Counting the levels of PO²²⁺ under −8 at R = 1.5

An electron in ℝ³ has H = −½Δ − 15/r_A − 8/r_B in atomic units, with A and B fixed 1.5 apart. How many states, not counting spin, lie below E = −8?

Intervals for energies are rounded outwards (lower ends down, upper ends up). The percentage comes from the printed numbers.

The united atom, of charge 23, has n < 23/4 there, or 1 + 4 + 9 + 16 + 25 = 55 states. The classical phase space holds 54.0. None of this is a proof.

With ξ = (r_A+r_B)/1.5, η = (r_B−r_A)/1.5 and axial angular momentum ±m, 2r_Ar_B(H + 8) splits into
X = −∂(ξ²−1)∂ + m²/(ξ²−1) + 9(ξ²−1) − 34.5ξ and Y = −∂(1−η²)∂ + m²/(1−η²) + 9(1−η²) − 10.5η.
Its positive prefactor keeps the number of negative directions, so each pair of eigenvalues with αᵢ + βⱼ < 0 is one level under −8, whose united-atom name has l = j+m and n = i+l+1. On Laguerre and Legendre series X and Y are diagonal plus squares. Dropping all squares gives αᵢ ≥ 6(2i+m+1) − m²/4 − 61.8125 and βⱼ ≥ l(l+1) − 10.5. Keeping the squares among the first N and L coefficients raises these floors, and setting the other coefficients to zero gives ceilings. That brackets the number of levels at each m:
N | L | m=0 | m=1 | m=2 | m=3 | m=4 | m≥5 | states | time
0 | 0 | 0–35 | 0–25 | 0–17 | 0–10 | 0–6 | 0–3 | 0–157 | 2 ms
2 | 3 | 6–30 | 6–21 | 4–14 | 2–6 | 1 | 0 | 32–114 | 30 ms
3 | 5 | 13–25 | 8–14 | 5–6 | 3 | 1 | 0 | 47–73 | 30 ms
4 | 7 | 16–18 | 11 | 5 | 3 | 1 | 0 | 56–58 | 40 ms
5 | 9 | 16 | 11 | 5 | 3 | 1 | 0 | 56 | 50 ms

Here are the eigenvalues, each certified to a unit in its last place, and the last β with which each α has a negative sum. All of them grow with m, so the first empty m ends the list.
m = 0: α = −37.6, −30.1, −19.6, −5.6, 11.0, …; β = −3.8, 7.8, 12.8, 17.5, 25.2, 35.0, 46.8, …. −37.6 pairs up to 35.0 (1sσ to 6hσ); −30.1 pairs up to 25.2 (2sσ to 6gσ); −19.6 pairs up to 17.5 (3sσ to 6fσ); −5.6 pairs up to −3.8 (4sσ).
m = 1: α = −36.5, −26.2, −13.5, 1.9, …; β = 3.0, 12.4, 17.9, 25.3, 35.1, 46.9, …. −36.5 pairs up to 35.1 (2pπ to 6hπ); −26.2 pairs up to 25.3 (3pπ to 6gπ); −13.5 pairs up to 12.4 (4pπ, 5dπ).
m = 2: α = −34.6, −22.2, −7.7, …; β = 10.2, 18.4, 25.8, 35.4, …. −34.6 pairs up to 25.8 (3dδ to 5gδ); −22.2 pairs up to 18.4 (4dδ, 5fδ).
m = 3: α = −32.22, −18.10, −2.01, …; β = 17.93, 26.46, 35.96, …. −32.22 pairs up to 26.46 (4fφ, 5gφ); −18.10 pairs up to 17.93 (5fφ).
m = 4: α = −29.5, −13.8, …; β = 26.9, 36.7, …. −29.5 pairs up to 26.9 (5gγ).
m = 5: α = −26.6, …; β = 37.4, …. No sum is negative.
That makes exactly 16 + 2×(11 + 5 + 3 + 1) = 56 states.

Compared with the united atom, 6fσ, 6hπ, 6hσ, 6gπ and 6gσ have sunk below −8 while 5sσ, 5pσ, 5pπ and 5dδ have risen above −8. As 56 > 55, merging the nuclei, which does bound the ground state from below, fails for excited ones. The last level in is 5fφ, in [−8.031, −8.030], and the first out is 6hδ, in [−7.803, −7.802]. Phase space was 3.6% too low.

At R = 0.75, X's last terms become 2.25(ξ²−1) − 17.25ξ, and Y's 2.25(1−η²) − 5.25η.
m = 0: α = −29.84, −21.26, −14.99, −7.47, 2.51, …; β = −1.60, 4.17, 7.70, 13.40, 21.29, 31.24, …. −29.84 pairs up to 21.29 (1sσ to 5gσ); −21.26 pairs up to 13.40 (2sσ to 5fσ); −14.99 pairs up to 13.40 (3sσ to 6fσ); −7.47 pairs up to 4.17 (4sσ, 5pσ).
m = 1: α = −29.7, −20.6, −12.5, −3.3, 7.8, …; β = 2.4, 7.6, 13.4, 21.3, 31.3, …. −29.7 pairs up to 21.3 (2pπ to 5gπ); −20.6 pairs up to 13.4 (3pπ to 5fπ); −12.5 pairs up to 7.6 (4pπ, 5dπ); −3.3 pairs up to 2.4 (5pπ).
m = 2: α = −29.3, −19.5, −10.0, 0.6, …; β = 7.2, 13.5, 21.4, 31.3, …. −29.3 pairs up to 21.4 (3dδ to 5gδ); −19.5 pairs up to 13.5 (4dδ, 5fδ); −10.0 pairs up to 7.2 (5dδ).
m = 3: α = −28.7, −18.1, −7.4, …; β = 13.6, 21.6, 31.5, …. −28.7 pairs up to 21.6 (4fφ, 5gφ); −18.1 pairs up to 13.6 (5fφ).
m = 4: α = −28.0, −16.5, …; β = 21.8, 31.7, …. −28.0 pairs up to 21.8 (5gγ).
m = 5: α = −27.1, …; β = 31.9, …. No sum is negative.
That makes exactly 15 + 2×(10 + 6 + 3 + 1) = 55 states. From R = 1.5, the list gains 5dδ, 5pπ and 5pσ but loses 6hπ, 6hσ, 6gπ and 6gσ.

At R = 3, X's last terms become 36(ξ²−1) − 69ξ, and Y's 36(1−η²) − 21η.
m = 0: α = −63.1, −46.5, −24.8, 0.8, 29.5, …; β = −8.3, 15.3, 29.7, 33.7, 42.5, 50.6, 61.9, 75.5, …. −63.1 pairs up to 61.9 (1sσ to 7iσ); −46.5 pairs up to 42.5 (2sσ to 6gσ); −24.8 pairs up to 15.3 (3sσ, 4pσ); 0.8 pairs up to −8.3 (4sσ).
m = 1: α = −56.4, −36.8, −13.0, 14.3, …; β = 4.5, 25.9, 37.5, 41.9, 51.2, 62.2, …. −56.4 pairs up to 51.2 (2pπ to 6hπ); −36.8 pairs up to 25.9 (3pπ, 4dπ); −13.0 pairs up to 4.5 (4pπ).
m = 2: α = −49.1, −27.0, −1.2, …; β = 17.4, 36.3, 45.1, 52.2, …. −49.1 pairs up to 45.1 (3dδ to 5gδ); −27.0 pairs up to 17.4 (4dδ).
m = 3: α = −41.4, −17.1, …; β = 30.4, 46.6, …. −41.4 pairs up to 30.4 (4fφ).
m = 4: α = −33.5, …; β = 43.6, …. No sum is negative.
That makes exactly 15 + 2×(8 + 4 + 1) = 41 states. From R = 1.5, the list gains 7iσ but loses 5gγ, 5gφ, 5fφ, 5fδ, 5fπ, 5dπ, 5dσ, 6gπ and 6fσ.